The best order of 5 unequal parallel dipoles in a linear harmonic trap

5 classical particles move on the x axis: 3 of kind A (moment q = 2, trap energy x²), 1 of kind B (moment q = 4, trap energy 2x²) and 1 of kind C (moment q = 9, trap energy 4.5x²). A pair at distance r adds qq′/r³. Find the order in the ground state, and enclose its energy E₀.

Bounds, including the cost of other orders, are rounded outwards (lower ones down, upper ones up), and the closest rival's energy down and its slack up. Percentages come from the printed bounds.

Clusters first. Write each trap energy as kx²/2. The k total 19, so Lagrange's identity bounds the trap energy below by Σ_pairs kk′r²/38, and each pair can be minimized alone.
pair | number | energy | best r | minimum
AA | 3 | (2/19)r² + 4/r³ | 2.245 | 0.8840
AB | 3 | (4/19)r² + 8/r³ | 2.245 | 1.7681
AC | 3 | (9/19)r² + 18/r³ | 2.245 | 3.9782
BC | 1 | (18/19)r² + 36/r³ | 2.245 | 7.9564
So E₀ ≥ 27.84. The sum of a triple's three such pair energies has the minimum (certified as below) AAA 3.502 (×1), ABA 5.426 (×3), ACA 9.975 (×3), ACB 15.863 (×3). Each pair lies in 3 triples, and dividing the total by 3 gives E₀ ≥ 32.43. The 5 clusters of 4, divided by 3, give 38.72.

In a fixed order each pair energy is convex in x′ − x, so it lies above its tangent at trial positions, a constant force 3qq′/r⁴. The particles then decouple. With G the net force on one from the others, minimizing kx²/2 − Gx gives E ≥ E_trial − Σ (kx − G)²/(2k) for that whole order. Take AACBA at −3.06, −1.83, −0.25, 1.52, 2.97. For each later particle, a row gives the distance, the pair energy and the force on that particle.
A₁ | 1.23, 2.15, 5.243 | 2.81, 0.811, 0.866 | 4.58, 0.083, 0.055 | 6.03, 0.018, 0.009
A₂ | 1.58, 4.564, 8.665 | 3.35, 0.213, 0.191 | 4.8, 0.036, 0.023
C₃ | 1.77, 6.492, 11.003 | 3.22, 0.539, 0.502
B₄ | 1.45, 2.624, 5.429
particle | G | kx | slack
A₁ | −6.173 | −6.12 | 0.00070
A₂ | −3.636 | −3.66 | 0.00014
C₃ | −1.974 | −2.25 | 0.0042
B₄ | 5.82 | 6.08 | 0.0085
A₅ | 5.963 | 5.94 | 0.00013
The rows' pair energies sum to 3.062 + 4.813 + 7.031 + 2.624, and the trap adds 26.435. The minimum for AACBA is therefore in [43.951, 43.966].

trial for AACBA | lower | upper | gap/E₀
equal spacing 1.5 from −3.1, matched to the equilibrium | 14 | 46 | 73%
equilibrium rounded to 0.1 | 42.3 | 44.1 | 4.1%
equilibrium rounded to 0.01 | 43.951 | 43.966 | 0.034%
equilibrium rounded to 0.001 | 43.964416 | 43.964474 | 0.00013%
Measured from the final upper bound, the cluster bounds leave 37%, 26% and 12%.

The closest rival, AABCA, taken at −3.3, −2.1, −0.8, 0.9, 2.7, has the unbalanced forces 0.0158, 0.8947, −0.8733, 0.5271, −0.0642, so it can't go below its energy less its slack, 45.547 − 0.312 = 45.235. Certifying all 10 orders (up to reflection) at their equilibria, in interval arithmetic, took under 0.01 s.
rank | order | spacings | E, at least
1 | AACBA | 1.23, 1.58, 1.76, 1.45 | 43.964469
2 | AABCA | 1.20, 1.27, 1.71, 1.79 | 45.52
3 | AACAB | 1.23, 1.57, 1.50, 1.31 | 46.01
4 | ABACA | 1.42, 1.23, 1.46, 1.78 | 46.43
5 | AAACB | 1.19, 1.08, 1.48, 1.87 | 46.78
6 | ACAAB | 1.78, 1.44, 1.03, 1.26 | 49.14
7 | AABAC | 1.19, 1.25, 1.18, 1.45 | 51.46
8 | AAABC | 1.18, 1.05, 1.19, 1.69 | 51.47
9 | ABAAC | 1.40, 1.19, 0.99, 1.43 | 53.05
10 | BAAAC | 1.24, 0.99, 0.98, 1.42 | 56.05
The first equilibrium's energy is at most 43.964470. So 43.964469 ≤ E₀ ≤ 43.964470, and the ground state is AACBA. Any inequivalent order costs at least 1.5 more, about 3.4% of E₀.